Ising model on the compressed body-centred tetragonal lattice, with J₁, J₂, J₃, J₅ and J₆

The infinite compressed body-centred tetragonal lattice consists of the integer points (x, y, z) with all three coordinates even or all odd, with metric R² = 2x² + 2y² + z². Each site has a spin σ = ±1, and H = Σ J σᵢσⱼ, counting each pair once, with couplings labelled by symmetry class.

class | R² | example | pairs per site
1 | 4 | (0,0,0) to (0,0,2) | 1
2 | 5 | (0,0,0) to (1,1,1) | 4
3 | 8 | (0,0,0) to (2,0,0) | 2
5 | 13 | (0,0,0) to (1,1,3) | 4
6 | 16 | (0,0,0) to (2,2,0), Δz = 0 | 2

Bound the ground-state energy per site, E₀, for (J₁, J₂, J₃, J₅, J₆) = (−10, 5, 10, 5, 9), (6, 6, 2, −6, 5), (5, −1, −3, 1, 1), (12, −2, −8, −1, 4) and (10, −9, 3, 2, −1).

With spatial averages C = ⟨σᵢσⱼ⟩, the energy per site is E = J₁C₁ + 4J₂C₂ + 2J₃C₃ + 4J₅C₅ + 2J₆C₆. An inequality that holds in every state of a small cluster can be averaged over all the cluster's symmetry images. That makes it a linear constraint on these moments in any configuration, periodic or not. Below, a, b, c, … are the values on a cluster's sites, in order, and brackets give the classes of their pairs. Each step adds a constraint that the last optimum violates, and minimizes E again. The steps were picked from a wider search, with the final certificate known.

For (−10, 5, 10, 5, 9), E = −10C₁ + 20C₂ + 20C₃ + 20C₅ + 18C₆. Term by term, E ≥ −88 at the moments (C₁, C₂, C₃, C₅, C₆) = (1, −1, −1, −1, −1).
On the triangle a (0,0,0), b (2,2,0), c (1,1,3) [ac, bc in class 5; ab in 6], ⟨(a+b+c)²⟩ = 3 + 4C₅ + 2C₆ ≥ 1, as the sum is odd, so L₁ = 1 + 2C₅ + C₆ ≥ 0. It was −2 at the last optimum; now linear programming gives E ≥ −68 at (1, −1, −1, 0, −1).
On the triangle a (0,0,0), b (2,0,0), c (1,1,1) [ac, bc in 2; ab in 3], (a+b+c)² ≥ 1 gives L₂ = 1 + 2C₂ + C₃ ≥ 0. It was −2; now E ≥ −48 at (1, 0, −1, 0, −1).
On (0,0,0), (2,0,0), (0,2,0) [ab, ac in 3; bc in 6], (a+b+c)² ≥ 1 gives L₃ = 1 + 2C₃ + C₆ ≥ 0. It was −2; now E ≥ −38 at (1, −1/2, 0, 0, −1).
On (0,0,−2), (0,0,0), (1,1,1) [ab in 1; bc in 2; ac in 5], (b+c−a)² ≥ 1 gives L₄ = 1 − C₁ + C₂ − C₅ ≥ 0. It was −1/2; now E ≥ −36 at (1, −1/3, −1/3, −1/3, −1/3).
On a (0,0,0), b (2,0,0), c (0,2,0), d (2,2,0), e (1,1,1) [ae, be, ce, de in 2; ab, ac, bd, cd in 3; ad, bc in 6], ⟨(a+b+c+d+e)²⟩ = 5 + 8C₂ + 8C₃ + 4C₆ ≥ 1, so L₅ = 1 + 2C₂ + 2C₃ + C₆ ≥ 0. It was −2/3; now E ≥ −32 at (1, 0, −1, −1, 1).
On (0,0,0), (2,0,0), (1,1,3) [ab in 3; ac, bc in 5], (a+b+c)² ≥ 1 gives L₆ = 1 + C₃ + 2C₅ ≥ 0. It was −2; now E ≥ −30 at (1, −1/2, 0, −1/2, 0).
The certificate is E + 30 = 9L₁ + L₂ + 9L₅ + L₆ + 10(1 − C₁), in which no term is negative. From above, a search of periodic cells suggests σ = −1 only where 3x − y ≡ 0, 2 mod 8 (4-site cell). Per cell 0 of 4, 12 of 16, 4 of 8, 12 of 16 and 4 of 8 pairs are antiparallel, which matches the optimum, so E₀ = −30.
Relative to the ordering energy (a uniformly random configuration’s energy minus this one’s), 30, the gap went 193%, 127%, 60%, 27%, 20%, 6.7%, 0, and dropping one constraint reopens it to 60% (L₁), 20% (L₅) or 6.7% (L₆). Dropping just L₂ costs nothing. For general couplings the multipliers are J₂ − J₃ + J₅ + J₆ on L₁, 3J₂ − J₃ + J₅ − J₆ on L₂, J₃ + J₆ − J₂ − J₅ on L₅, J₃ + J₅ − J₂ − J₆ on L₆ and −J₁ on (1 − C₁). Varying J₂ alone, the proof holds for 14/3 ≤ J₂ ≤ 6.

For (6, 6, 2, −6, 5), E = 6C₁ + 24C₂ + 4C₃ − 24C₅ + 10C₆. With L₁ to L₆, E ≥ −60 at (−1, −1, 1, 1, −1).
On the sites of L₁, (a+b−c)² ≥ 1 gives L₇ = 1 − 2C₅ + C₆ ≥ 0. It was −2; now E ≥ −40 at (−1, −1, 1, 1, 1).
On (0,0,0), (1,1,1), (0,0,2) [ac in 1; ab, bc in 2], (a+b+c)² ≥ 1 gives L₈ = 1 + C₁ + 2C₂ ≥ 0. It was −2; now E ≥ −76/3 at (−1/3, −1/3, −1/3, 1, 1).
On the sites of L₆, (a+b−c)² ≥ 1 gives L₉ = 1 + C₃ − 2C₅ ≥ 0. It was −4/3; now E ≥ −24 at (0, −1/2, 0, 1/2, 0).
On a (0,0,0), b (2,0,0), c (0,2,0), d (1,1,1), e (1,1,3) [de in 1; ad, bd, cd in 2; ab, ac in 3; ae, be, ce in 5; bc in 6], ⟨(a+b+c+d−e)²⟩ = 5 − 2C₁ + 6C₂ + 4C₃ − 6C₅ + 2C₆ ≥ 1, so L₁₀ = 2 − C₁ + 3C₂ + 2C₃ − 3C₅ + C₆ ≥ 0. It was −1; now E ≥ −156/7 at (−1/7, −3/7, 3/7, 5/7, 3/7).
On a (0,0,0), b (2,0,0), c (0,2,0), d (2,2,0), e (1,1,1), f (1,1,3) [ef in 1; ae, be, ce, de in 2; ab, ac, bd, cd in 3; af, bf, cf, df in 5; ad, bc in 6], ⟨(a+b+c+d+e−2f)²⟩ = 9 − 4C₁ + 8C₂ + 8C₃ − 16C₅ + 4C₆ ≥ 1, so L₁₁ = 2 − C₁ + 2C₂ + 2C₃ − 4C₅ + C₆ ≥ 0. It was −2/7; now E ≥ −22 at (0, −1/2, 1/2, 1/2, 0).
The certificate is E + 22 = L₄ + 8L₇ + 9L₈ + L₁₀ + L₁₁. Take σ = −1 only where 3x − z ≡ 0, 2 mod 8 (4-site cell). Per cell 2 of 4, 12 of 16, 2 of 8, 4 of 16 and 4 of 8 pairs are antiparallel, which matches the optimum, so E₀ = −22.
Relative to the ordering energy, 22, the gap went 173%, 82%, 15%, 9.1%, 1.3%, 0, and dropping one constraint reopens it to 3.0% (L₄), 64% (L₇), 82% (L₈), 1.8% (L₁₀) or 1.3% (L₁₁). The simpler choice of σ = +1 only where z ≡ 0 mod 3 (3-site cell) has moments (−1/3, −1/3, 1, 1, 1), so the certificate's nonzero terms are L₁₀ = 4/3 and L₁₁ = 2/3, and it lies 4/3 + 2/3 = 2 above the lower bound.

For (5, −1, −3, 1, 1), E = 5C₁ − 4C₂ − 6C₃ + 4C₅ + 2C₆. With L₁ to L₁₁, E ≥ −17 at (−1, 1, 1, −1, 1).
On the sites of L₈, (a−b+c)² ≥ 1 gives L₁₂ = 1 + C₁ − 2C₂ ≥ 0. It was −2; now E ≥ −13 at (−1, 0, 1, −1, 1).
On the sites of L₄, (a+b+c)² ≥ 1 gives L₁₃ = 1 + C₁ + C₂ + C₅ ≥ 0. It was −1, but (−1, 0, 1, 0, −1) still reaches −13.
On the sites of L₃, (b+c−a)² ≥ 1 gives L₁₄ = 1 − 2C₃ + C₆ ≥ 0. It was −2; now E ≥ −11 at (−1/3, 1/3, 1, −1, 1).
The certificate is E + 11 = L₁ + 3L₁₂ + 2L₁₃ + L₁₄ + 4(1 − C₃). Take σ = −1 only where z ≡ 0, 1, 2 mod 6 (6-site cell). Per cell 4 of 6, 8 of 24, 0 of 12, 24 of 24 and 0 of 12 pairs are antiparallel, which matches the optimum, so E₀ = −11.
Relative to the ordering energy, 11, the gap went 55%, 18%, 18%, 0, and dropping one constraint reopens it to 55% (L₁₂), 18% (L₁₃) or 18% (L₁₄). Dropping just L₁ costs nothing. As C₂ = 1/3 − (1/6)L₁ − (1/3)L₁₂ + (1/3)L₁₃ + (1/6)L₁₄ − (1/3)(1 − C₃), any configuration within ε of E₀ has 1/3 − (1/6)ε ≤ C₂ ≤ 1/3 + (1/6)ε.

For (12, −2, −8, −1, 4), E = 12C₁ − 8C₂ − 16C₃ − 4C₅ + 8C₆. With L₁ to L₁₄, E ≥ −24 at (−1, 0, 1, 1, 1).
On the sites of L₄, (a+b−c)² ≥ 1 gives L₁₅ = 1 + C₁ − C₂ − C₅ ≥ 0. It was −1; now E ≥ −20 at (−1, 0, 1, 0, 1).
The certificate is E + 20 = 2L₁₂ + 8L₁₄ + 4L₁₅ + 6(1 + C₁). Take σ = −1 only where x − z ≡ 0 mod 4 (2-site cell). Per cell 2 of 2, 4 of 8, 2 of 4, 4 of 8 and 4 of 4 pairs are antiparallel, and the moments are (−1, 0, 0, 0, −1), so E₀ = −20.
Relative to the ordering energy, 20, the gap went 20%, 0, and dropping one constraint reopens it to 20% (L₁₂), 80% (L₁₄) or 20% (L₁₅). The simpler choice of σ = +1 everywhere has moments (1, 1, 1, 1, 1), so the certificate's nonzero term is 1 + C₁ = 2, and it lies 6·2 = 12 above the lower bound.

For (10, −9, 3, 2, −1), E = 10C₁ − 36C₂ + 6C₃ + 8C₅ − 2C₆. With L₁ to L₁₅, E ≥ −34 at (1, 1, −1, 0, 1).
On the sites of L₂, (a+b−c)² ≥ 1 gives L₁₆ = 1 − 2C₂ + C₃ ≥ 0. It was −2; now E ≥ −30 at (1, 1, 1, −1, 1).
On the sites of L₄, (a−b+c)² ≥ 1 gives L₁₇ = 1 − C₁ − C₂ + C₅ ≥ 0. It was −2; now E ≥ −24 at (0, 1/2, 0, −1/2, 1).
On a (0,0,0), b (2,0,0), c (1,−1,1), d (1,1,1), e (0,0,2), f (1,1,3) [ae, df in 1; ac, ad, bc, bd, ce, de, ef in 2; ab, cd in 3; be, cf in a further class 4, with R² = 12; af, bf in 5], ⟨(2a+b−c−d+e+f)²⟩ = 9 + 2C₁ − 14C₂ + 6C₃ + 6C₅ ≥ 1, so L₁₈ = 4 + C₁ − 7C₂ + 3C₃ + 3C₅ ≥ 0. It was −1; now E ≥ −22 at (−1/7, 3/7, 3/7, −5/7, 1).
On (0,0,0), (1,1,1), (2,0,2) [ab, bc in 2; ac in 4], (a−b+c)² ≥ 1 gives 1 − 2C₂ + C₄ ≥ 0. On a (0,0,0), b (2,0,0), c (0,0,2), d (1,−1,3), e (1,1,3) [ac in 1; cd, ce in 2; ab, de in 3; bc in 4; ad, ae, bd, be in 5], ⟨(a+b−c+d+e)²⟩ = 5 − 2C₁ − 4C₂ + 4C₃ + 8C₅ − 2C₄ ≥ 1, so 2 − C₁ − 2C₂ + 2C₃ + 4C₅ − C₄ ≥ 0. Adding these two cancels C₄ and leaves L₁₉ = 3 − C₁ − 4C₂ + 2C₃ + 4C₅ ≥ 0. It was −4/7, but (1/5, 3/5, 1/5, −1/5, 1) still reaches −22.
On a (0,0,0), b (2,0,0), c (1,−1,1), d (1,1,1), e (0,0,2) [ae in 1; ac, ad, bc, bd, ce, de in 2; ab, cd in 3; be in 4], ⟨(a+b−c−d+e)²⟩ = 5 + 2C₁ − 12C₂ + 4C₃ + 2C₄ ≥ 1, so 2 + C₁ − 6C₂ + 2C₃ + C₄ ≥ 0. On a (0,0,0), b (2,0,0), c (0,0,2), d (1,−1,3), e (1,1,3) [ac in 1; cd, ce in 2; ab, de in 3; bc in 4; ad, ae, bd, be in 5], ⟨(a+b−c+d+e)²⟩ = 5 − 2C₁ − 4C₂ + 4C₃ + 8C₅ − 2C₄ ≥ 1, so 2 − C₁ − 2C₂ + 2C₃ + 4C₅ − C₄ ≥ 0. Adding these two cancels C₄ and leaves 4 − 8C₂ + 4C₃ + 4C₅ ≥ 0, or L₂₀ = 1 − 2C₂ + C₃ + C₅ ≥ 0. It was −1/5; now E ≥ −21 at (0, 1/2, 1/2, −1/2, 1).
The certificate is E + 21 = (23/2)L₁₂ + L₁₇ + (1/2)L₁₉ + 5L₂₀ + 2(1 − C₆). Take σ = −1 only where 4x + 4y + z ≡ 0, 1, 2, 3, 7, 8, 9, 10 mod 16 (16-site cell). Per cell 8 of 16, 16 of 64, 8 of 32, 48 of 64 and 0 of 32 pairs are antiparallel, which matches the optimum, so E₀ = −21.
Relative to the ordering energy, 21, the gap went 62%, 43%, 14%, 4.8%, 4.8%, 0, and dropping one constraint reopens it to 54% (L₁₂), 4.8% (L₁₇), 0.95% (L₁₉) or 4.8% (L₂₀). For general couplings the multipliers are (J₁ − 2J₂ − 3J₃ + 2J₅)/2 on L₁₂, −J₁ − 2J₂ − J₃ − 2J₅ on L₁₇, (J₁ + 2J₂ − J₃ + 6J₅)/2 on L₁₉, 3J₃ − J₁ − 2J₂ − 6J₅ on L₂₀ and −2J₆ on (1 − C₆). Varying J₅ alone, the proof holds for 11/6 ≤ J₅ ≤ 5/2.

The searches whose results were kept took 1 s.